Frustrating spins 2 on a 6-site fragment of the face-centred cubic lattice

All 6 sites have spin s = 2. H = Σ J Sᵢ·Sⱼ over 8 bonds:
J = 1 on 1–2, 1–3, 2–5, 3–5, 4–5, 5–6
J = x on 2–4, 3–6
As x rises from 0, bound the first point x* at which the ground state's total spin changes.

Bounds are rounded outwards (lower ones down, upper ones up), and the intercepts and slopes of the states' lines are rounded up. Percentages come from the printed bounds.

Write H = A + xB. For x ≤ 0, Lieb–Mattis applies to the sublattices {1,5} and {2,3,4,6}, of spins 2×2 = 4 and 4×2 = 8, so S = 4. Let E be the lowest energy with S = 4, and F that of the other 12 sectors. Certified diagonalization (<0.1 s) gives, at x = 0:
S | multiplets | energy ≥ | slope ⟨B⟩ ≤
0 | 65 | −20.001 | 0.001
1 | 180 | −21.808 | 1.895
2 | 260 | −23.702 | 3.780
3 | 295 | −25.633 | 5.666
4 | 285 | −27.583 | 7.553
5 | 240 | −24.927 | 7.328
6 | 180 | −21.411 | 7.311
7 | 120 | −16.918 | 7.474
The 5 sectors left out have energy ≥ −11.307.

Split B into solvable pieces:
  S₂·S₄ ≥ −2×(2 + 1) = −6; likewise S₃·S₆
So B ≥ −2×6 = −12. By Weyl, F ≥ −25.633 − 12x while E's state at x = 0 gives E ≤ −27.582 + 7.553x, so x* ≥ 1.949/19.553 ≥ 0.0996.

E and F are concave, so they lie above their chords and below their states' lines ⟨A⟩ + x⟨B⟩. The spin holds while one of E's lines is under F's chords, and has changed once one of F's lines is under E's chords. A coarse scan first finds the spin changed at x = 1, so start there.
x = 1: E ≥ −21.962 with line −21.805 − 0.156x, and F ≥ −24.85 (S = 2) with line −19.551 − 5.298x.
  −27.582 + 7.553x minus F's chord is −1.949 at 0 and 4.821 at 1, so x* ≥ 1×1.949/6.77 ≥ 0.28.
  −19.551 − 5.298x minus E's chord is 8.032 at 0 and −2.887 at 1, so x* ≤ 1×8.032/10.919 ≤ 0.74.
x = 0.5: E ≥ −23.975 with line −27.277 + 6.608x, and F ≥ −23.758 (S = 3) with line −24.703 + 1.894x.
  [0, 0.5] is safe: at worst, at 0.5, −23.973 < −23.758.
  −27.277 + 6.608x minus F's chord is −0.215 at 0.5 and 4.181 at 1, so x* ≥ 0.5 + 0.5×0.215/4.396 ≥ 0.524.
  −24.703 + 1.894x minus E's chord is 0.219 at 0.5 and −0.847 at 1, so x* ≤ 0.5 + 0.5×0.219/1.066 ≤ 0.603.
x = 0.65: E ≥ −23.047 with line −26.716 + 5.646x, and F ≥ −23.543 (S = 3) with line −24.123 + 0.895x.
  −27.277 + 6.608x minus F's chord is −0.215 at 0.5 and 0.5612 at 0.65, so x* ≥ 0.5 + 0.15×0.215/0.7762 ≥ 0.5415.
  −24.703 + 1.894x minus E's chord is 0.219 at 0.5 and −0.4249 at 0.65, so x* ≤ 0.5 + 0.15×0.219/0.6439 ≤ 0.5511.
x = 0.545: E ≥ −23.6816 with line −27.1631 + 6.3881x, and F ≥ −23.6776 (S = 3) with line −24.5722 + 1.6417x.
  [0.5, 0.545] is safe: at worst, at 0.545, −23.681 < −23.678.
  −27.1631 + 6.3881x minus F's chord is −0.0039855 at 0.545 and 0.532165 at 0.65, so x* ≥ 0.545 + 0.105×0.0039855/0.5361505 ≥ 0.5457.
  −24.5722 + 1.6417x minus E's chord is 0.0041265 at 0.545 and −0.458095 at 0.65, so x* ≤ 0.545 + 0.105×0.0041265/0.4622215 ≤ 0.5460.

So 0.5457 ≤ x* ≤ 0.5460. The width is 0.055% of the lower end, and Weyl's bound reached 18% of that end. To first order in x, S = 0 would cross at (−20.001 + 27.583)/(7.553 − 0.001) ≈ 1.00. Classical spins start to cant near 0.500. Further diagonalization finds a ground state with S = 3 at x = 0.548; S = 2 at x = 1; S = 1 at x = 1.5; S = 2 at x = 2, 3 and 5; S = 1 at x = 10.